A band-filling lower bound for the infinite-U Hubbard model on the breathing kagome lattice at n = 1/2

Spin-½ electrons move on an infinite two-dimensional lattice with sites A, B and C in each cell, and the operators c are projected so that no site is doubly occupied. Each cell's bonds, with the far end's cell offset in brackets, are of two types:
  α (up triangles): A–B, A–C, B–C, with t = 1
  β (down triangles): B–A(1,0), C–A(0,1), B–C(1,−1), with t = 0.7
Each site has four bonds.

  H = −Σ_bonds t T_ij,

with T_ij = Σ_σ (c†_iσ c_jσ + h.c.) and n_i = n_i↑ + n_i↓. There are n = 1/2 electrons per site, or 3/2 per cell, and e is the ground-state energy per site. How well does Pauli's principle for the projected operators bound e?

Bounds are rounded outwards (lower ones down, upper ones up), and a tiny safety margin can shift even round values. Gaps and percentages come from the printed numbers.

All sites are equivalent, so a ground state averaged over lattice symmetries and spin rotations has ⟨n_iσ⟩ = 1/4. The projected operators obey {c_iσ, c†_jσ} = δ_ij (1 − n_i,−σ), so a level ε of the hopping matrix holds at most 3/4 of an electron of each spin. For any μ,
  e ≥ 0.5μ + 2 avg f(ε), with f = min(0, τ) and τ = (3/4)(ε − μ),
where avg is the mean over the levels.

At wave vector k the levels solve ε³ − (4.47 + 1.4 cos k₁ + 1.4 cos k₂ + 1.4 cos(k₁ − k₂))ε + 2.686 + 2.38 cos k₁ + 2.38 cos k₂ + 2.38 cos(k₁ − k₂) = 0. Let w sum the products of t over the walks of j steps from A to each site. By j:
    1: 1 on B, C; 0.7 on B(−1,0), C(0,−1). Σw² = 2.98.
    2: 2.98 on A; 1 on B, C; 0.7 on A(−1,0), C(−1,0), B(−1,1), A(0,−1), B(0,−1), A(0,1), C(1,−1), A(1,0); 0.49 on B(−1,0), C(0,−1). Σw² = 15.2806.
    3: 4.96 on B, C; 3.829 on B(−1,0), C(0,−1); 2.686 on A; 1.19 on 10 sites; 0.7 on 6 sites; 0.49 on 6 sites. Σw² ≈ 104.28.
    4: 15.2806 on A; 9.312 on B, C; 6.9405 on B(−1,0), C(0,−1); 6.195 on 4 sites; 5.705 on 4 sites; 3.066 on A(−1,1), A(1,−1); 2.38 on 4 sites; 1.89 on C(0,1), B(1,0); 1.666 on 4 sites; 1.176 on B(−2,0), C(0,−2); 0.98 on A(−1,−1), A(1,1); 0.49 on 16 sites. Σw² ≈ 855.20.
The moment M_j = avg ε^j is (−1)^j w at the start, and M_2j = Σw². These and longer walks give M_1 = 0, M_2 = 2.98, M_3 = −2.686, M_4 = 15.2806, M_5 = −28.3407, M_6 ≈ 104.28, M_7 ≈ −264.24 and M_8 ≈ 855.20. Numbers marked ≈ are rounded from exact fractions, which the later steps use.

A site's |t| add up to 3.4, so x = ε/3.4 lies in [−1, 1], and any polynomial p(x) ≤ f there gives a bound. It suffices that p ≤ 0 and p ≤ τ, which exact root isolation confirms. The mean of x^j is M_j/3.4^j, shown rounded where it is long.
  μ = −0.6: τ = 0.75ε + 0.45, p = −1.186x² + 0.856x − 0.155, and −0.3 + 2(−0.155 − 1.186 × 149/578) gives e ≥ −1.2215.
  μ = −0.5: τ = 0.75ε + 0.375, p = 0.557x⁴ + 0.247x³ − 1.517x² + 0.84x − 0.129, and −0.25 + 2(−0.129 − 1.517 × 149/578 + 0.247 × (−0.068339) + 0.557 × 0.11435) gives e ≥ −1.1965.
  μ = −0.8: τ = 0.75ε + 0.6, p = −2.639x⁶ − 3.554x⁵ + 1.721x⁴ + 2.798x³ − 1.594x² + 0.201x − 0.009, and −0.4 + 2(−0.009 − 1.594 × 149/578 + 2.798 × (−0.068339) + 1.721 × 0.11435 − 3.554 × (−0.062376) − 2.639 × 0.067505) gives e ≥ −1.1416.
For the last, with each entry rounded from its exact value:
ε | τ | f | p
−3.4 | −1.950 | −1.950 | −1.966
−2.55 | −1.313 | −1.313 | −1.319
−1.7 | −0.675 | −0.675 | −0.680
−0.85 | −0.038 | −0.038 | −0.193
0 | 0.600 | 0 | −0.009
0.85 | 1.238 | 0 | −0.012
1.7 | 1.875 | 0 | −0.002
2.55 | 2.513 | 0 | −0.343
3.4 | 3.150 | 0 | −3.076

Upper bounds come from trial states. Uncorrelated sites, filled at random, have energy 0. A Fermi sea with one fixed spin direction on each site (a net spin of 0.25 per site) gives e ≤ −0.7393. Separate strips holding 8/9 of the bonds, in matrix-product states of bond dimension 120, give e ≤ −0.7960. A gap is the distance from a lower bound to −0.7960, relative to the energy 0.7960 gained over the uncorrelated sites.

Higher degrees use longer walks:
highest degree allowed | μ | lower bound | gap | seconds
2 | −0.6 | −1.2215 | 53% | 0.1
4 | −0.5 | −1.1965 | 50% | 0.1
6 | −0.8 | −1.1416 | 43% | 0.1
8 | −0.74 | −1.1371 | 43% | 0.1
12 | −0.8 | −1.1318 | 42% | 0.2
16 | −0.81 | −1.1307 | 42% | 0.3
24 | −0.88 | −1.1303 | 42% | 0.6

Without the projection, the degree-24 bound on the free band is −1.2443, a gap of 56%. The table's last row closes 25% of that.

Anderson's bound instead spreads one cell of H − μN over equivalent terms of an operator h on the sites A01 B01 C01 A10 C10 A11, numbered from 1, and takes its lowest level over all particle numbers. Sites are named by position, so B10 is site B of cell (1,0). The best weights, at μ = 0.35, round to
  h = −2.58(T_12 + T_23)/2 − 0.26 T_13 − 0.16 T_45 − 1.16 T_25 − 0.83 T_26 − 0.11 T_56 − 0.46(n_1 + n_3)/2 − 0.22 n_2 + 0.04 n_4 − 0.12 n_5 − 0.29 n_6.
With 0, 1, 2, … electrons the lowest levels are about 0.00, −2.64, −3.477, −3.515, −3.511, −3.26, −1.05. The proved minimum gives e ≥ [−3.5147 + 0.35 × 1.5]/3 ≥ −0.9966. A separate certificate, not shown, has less rounded coefficients, and its own minimum over all particle numbers gives −0.9965.
Below, n varies, and new upper bounds are from mean-field states.
n | no projection | degree 24 | cluster | upper bound
1/8 | −0.3930 | −0.3909 | −0.4251 | −0.3607
1/4 | −0.7245 | −0.7082 | −0.7603 | −0.6190
1/2 | −1.2443 | −1.1303 | −0.9965 | −0.7960
3/4 | −1.5282 | −0.8278 | −0.7416 | −0.4249
7/8 | −1.5226 | −0.4280 | −0.4251 | −0.2124
The cluster beats the degree-24 bound at n = 1/2, 3/4 and 7/8.

Result: −0.9965 ≤ e ≤ −0.7960, a gap of 25%. The lower bound comes from the separate certificate for the cluster. The best mean-field energy found, −0.7393, is too high by 0.0567 to 0.2572.